A donor in a square quantum well in a strong magnetic field

A unit charge sits at the origin, and the electron is kept to −1 < z < 1 by hard walls, with no image forces. In effective atomic units the nonrelativistic electron has H = ½(p + A)² − 100 − 1/r, with A = 100(−y, x, 0), so B = 200, and the lowest Landau level is at 0. In the 3D continuum, enclose E, the second level with L_z = 0.

Bounds, including those on constants and percentages, are rounded outwards (lower ones down, upper ones up), as are the least and greatest depths. Gaps and percentages come from the printed numbers.

Binding is measured from the empty well's second level, ½π² ≈ 4.934802.

The Landau level n costs 200n. Let Vₙ(z) be the attraction's element between levels 0 and n. A unit charge at the origin has V₀ = 10·g, with ζ = 10·|z| and g = √π exp(ζ²) erfc ζ. That peaks at √(100π) ≤ 17.8, where (Vₙ/V₀)² = 1/4, 9/64 and 25/256 for n = 1, 2, 3, and falls as 1/|z| − 0.005/|z|³. On n ≥ 1, a computed matrix norm gives 1/r ≤ 1.61n√B, so the attraction and E use at most 1.61/√200 + 4.9349/200 ≤ 0.14 of those levels' cost. Completing the square on them puts E between the second levels of the 1D wells V₀ and
  W = V₀ + Y/0.86,  Y = Σ Vₙχₙ over all n ≥ 1.
Freezing z gives χₙ = Vₙ/(200n), and Schur's test allows the smoothed χₙ = (200n + ½p_z²)⁻¹Vₙ, taken on the whole line. The table's Y is summed from unrounded Vₙ.
z | axial attraction | V₀ | V₁ | V₂ | frozen Y | smoothed Y
0 | ∞ | 17.7 | 8.86 | 6.6 | 0.69 | 0.35
0.025 | 40.0 | 13.7 | 5.18 | 3.2 | 0.18 | 0.14
0.05 | 20.0 | 10.9 | 3.18 | 1.7 | 0.060 | 0.064
0.1 | 10.0 | 7.58 | 1.37 | 0.50 | 0.010 | 0.014
0.2 | 5.00 | 4.53 | 0.370 | 0.072 | 7.0e-4 | 0.0011
0.5 | 2.00 | 1.96 | 0.0358 | 0.0018 | 6.4e-6 | 7.4e-6

The nodes of u″ = −q²u, q² = 2(depth + ε), count the levels below ε. Take ε = 2.24 with the frozen W's greatest depth in each step, and ε = 2.81 with V₀'s least. Start from u(0) = 0, by symmetry, and carry q and u′/u unrounded.
z | greatest | q | final u′/u | least | q | final u′/u
0 to 0.09 | 18.6 | 6.46 | 9.83 | 8.07 | 4.66 | 10.5
0.09 to 0.15 | 8.12 | 4.55 | 5.33 | 5.69 | 4.12 | 5.74
0.15 to 0.2 | 5.72 | 3.99 | 3.56 | 4.51 | 3.83 | 3.87
0.2 to 0.25 | 4.54 | 3.68 | 2.44 | 3.73 | 3.62 | 2.68
0.25 to 0.31 | 3.75 | 3.46 | 1.49 | 3.07 | 3.43 | 1.69
0.31 to 0.37 | 3.09 | 3.26 | 0.770 | 2.6 | 3.29 | 0.938
0.37 to 0.42 | 2.62 | 3.12 | 0.269 | 2.31 | 3.20 | 0.403
0.42 to 0.5 | 2.32 | 3.02 | −0.465 | 1.95 | 3.09 | −0.363
0.5 to 0.59 | 1.97 | 2.90 | −1.30 | 1.66 | 2.99 | −1.23
0.59 to 0.7 | 1.68 | 2.80 | −2.56 | 1.41 | 2.91 | −2.55
0.7 to 1 | 1.42 | 2.71 | −4040 | 0.995 | 2.76 | 1290 (after a node)
With 0 and 1 nodes in z > 0, 2.24 ≤ E ≤ 2.81.

With fine steps, and χ₁ to χ_N smoothed and used in the trial f(z)(|0⟩ + Σχₙ|n⟩):
N | lower | upper | gap/binding | seconds
0 | 2.56207 | 2.56286 | 0.033% | 0.2
1 | 2.56194 | 2.56274 | 0.034% | 0.2
Relative gaps use the electron's binding energy at the best upper bound, 2.372062. The adiabatic approximation, which keeps V₀ alone, has its level between 2.56267 and 2.56286. So the fine steps account for a gap of at most 0.0081%, and that approximation misses at most 0.034% of the binding.

The adiabatic state has ⟨V₀⟩ ≈ 2.45 and √⟨z²⟩ ≈ 0.509 (uncertified), and rms distance from the axis √(2/200) ≈ 0.100.

Varying the lower wall's z at fixed width:
lower wall's z | lower | upper
0 | 3.42491 | 3.42536
−0.25 | 1.9342 | 1.9367
−0.5 | 1.7750 | 1.7767
−0.75 | 2.2211 | 2.2223
−1 | 2.56194 | 2.56274